One proton and three neutrons in the 0p3/2 shell with a schematic force: bounds on the lowest T = 1 level

One proton and three neutrons occupy one j = 3/2 orbit, a finite basis of 8 states. In MeV,
H = −n₀ − n₁ − 3 n₂,
where n_J counts the pairs of angular momentum J = 0, …, 3 (isospin 1 for even J, 0 for odd). Bound E, the lowest of the three levels with isospin T = 1 and any total spin I.

After allowing for any numerical error, bounds are rounded outwards (lower ones down, upper ones up). Gaps and percentages come from the printed numbers.

⟨H⟩ depends only on the mean n_J ≥ 0, so minimizing it under any conditions that every state obeys bounds E from below. There are 4·3/2 = 6 pairs, so E ≥ 6·(−3) = −18. Written as a sum over pairs, T² fixes Y = n₀ + n₂ at T(T + 1)/2 + 3·4·2/8 = 4. These sum rules give −14.000, at n₁ = 2 and n₂ = 4.

The square of the rank-k multipole operator (k = 1, …, 3) can't be negative. Recoupled into pairs, it is G_k = 4 + 2 Σ R_k(J) n_J ≥ 0, with R_k(J) = −4(−1)^J{3/2 3/2 J; 3/2 3/2 k} (a 6j symbol). The isovector one (k ≥ 1) is G′_k = 12 + 2 (Σ_(J even) − 3 Σ_(J odd)) R_k(J) n_J ≥ 0. The SO(5) quasi-spin Casimir gives n₀ = [(4 − v)(10 − v)/4 + t(t + 1) − 2]/4 at seniority v and reduced isospin t. State counting allows (v, t) = (2, 1) and (2, 0), with n₀ = 1 and 1/2, so 1/2 ≤ n₀ ≤ 1.

Of these 8 inequalities the minimum violates two. Each step imposes the violated one that raises the bound most.
1. Imposing n₀ ≥ 1/2 gives E ≥ −13.000, at n₀ = 1/2, n₁ = 2 and n₂ = 7/2. In its place, G₁ (which was −0.53) would give −13.800.
2. G₁ = 4 − (30 n₀ + 22 n₁ + 6 n₂ − 18 n₃)/15 is −4/3 there. Imposing G₁ ≥ 0 gives E ≥ −12.500, at n₀ = 1/2, n₁ = 3/2, n₂ = 7/2 and n₃ = 1/2.
Now all 8 hold. The linear program's multipliers give a certificate, in which no term after the first is negative in this sector. Using Σ n_J = 6,
H = −12.5 + 2.6 (n₀ − 1/2) + 0.375 G₁ − 2.4 (Y − 4) ≥ −12.5.
Leaving out one group at a time, the linear program falls to −13.800 without seniority and to −13.000 without the odd-rank G_k, and can spare the G′_k or the even-rank G_k.

Trial states in this sector bound E from above. The best T = 1 vector in 4 determinants (10 ms), with n_J ≈ 0.50, 1.30, 3.50, 0.70, gives E ≤ −12.2999. The best vector's excess of 0.2001 MeV over −12.500 comes from the certificate's terms (multiplier times value in the unrounded state), led by 0.375·0.533 for G₁ (100%).

For O of the form a†a†a† (T1) or a†a†a (T2), the three-body terms of O†O + OO† ≥ 0 cancel, which leaves 14 matrix conditions on the n_J, of size ≤ 4. Step 2 violates one, namely T1 at rank 7/2 and isospin 1/2. That one implies −83 n₀ − 83 n₁ + 17 n₂ + 131 n₃ ≥ 0, where step 2 has −41, and this cut alone gives −12.309. With all 14, a minimum (uncertified) has n_J ≈ 0.50, 1.30, 3.50, 0.70.
conditions | E ≥ | gap | time
sum rules | −14.000 | 57% | <1 ms
linear program | −12.500 | 6.7% | <1 ms
+ T1 | −12.3001 | 0.0067% | 10 ms
+ T2 | −12.3001 | 0.0067% | 20 ms
Gaps to the upper bound are shares of the 3 MeV spread of the pair energies. So −12.3001 ≤ E ≤ −12.2999 MeV, with the lower bound from the T1 row, whose own certificate isn't printed.

With one proton, other numbers of neutrons and the least isospin that each allows, the two lower bounds and the upper one are:
neutrons | levels | linear program | + T1, T2 | E ≤
1 | 2 | −1.00 | −1.00 | −0.99
2 | 4 | −6.00 | −6.00 | −5.99
3 | 3 | −12.50 | −12.31 | −12.29
4 | 1 | −20.75 | −20.75 | −20.74
The second difference E(2) + E(4) − 2E(3) is therefore between −2.17 and −2.11 MeV. So E(3) lies above the mean of its neighbours.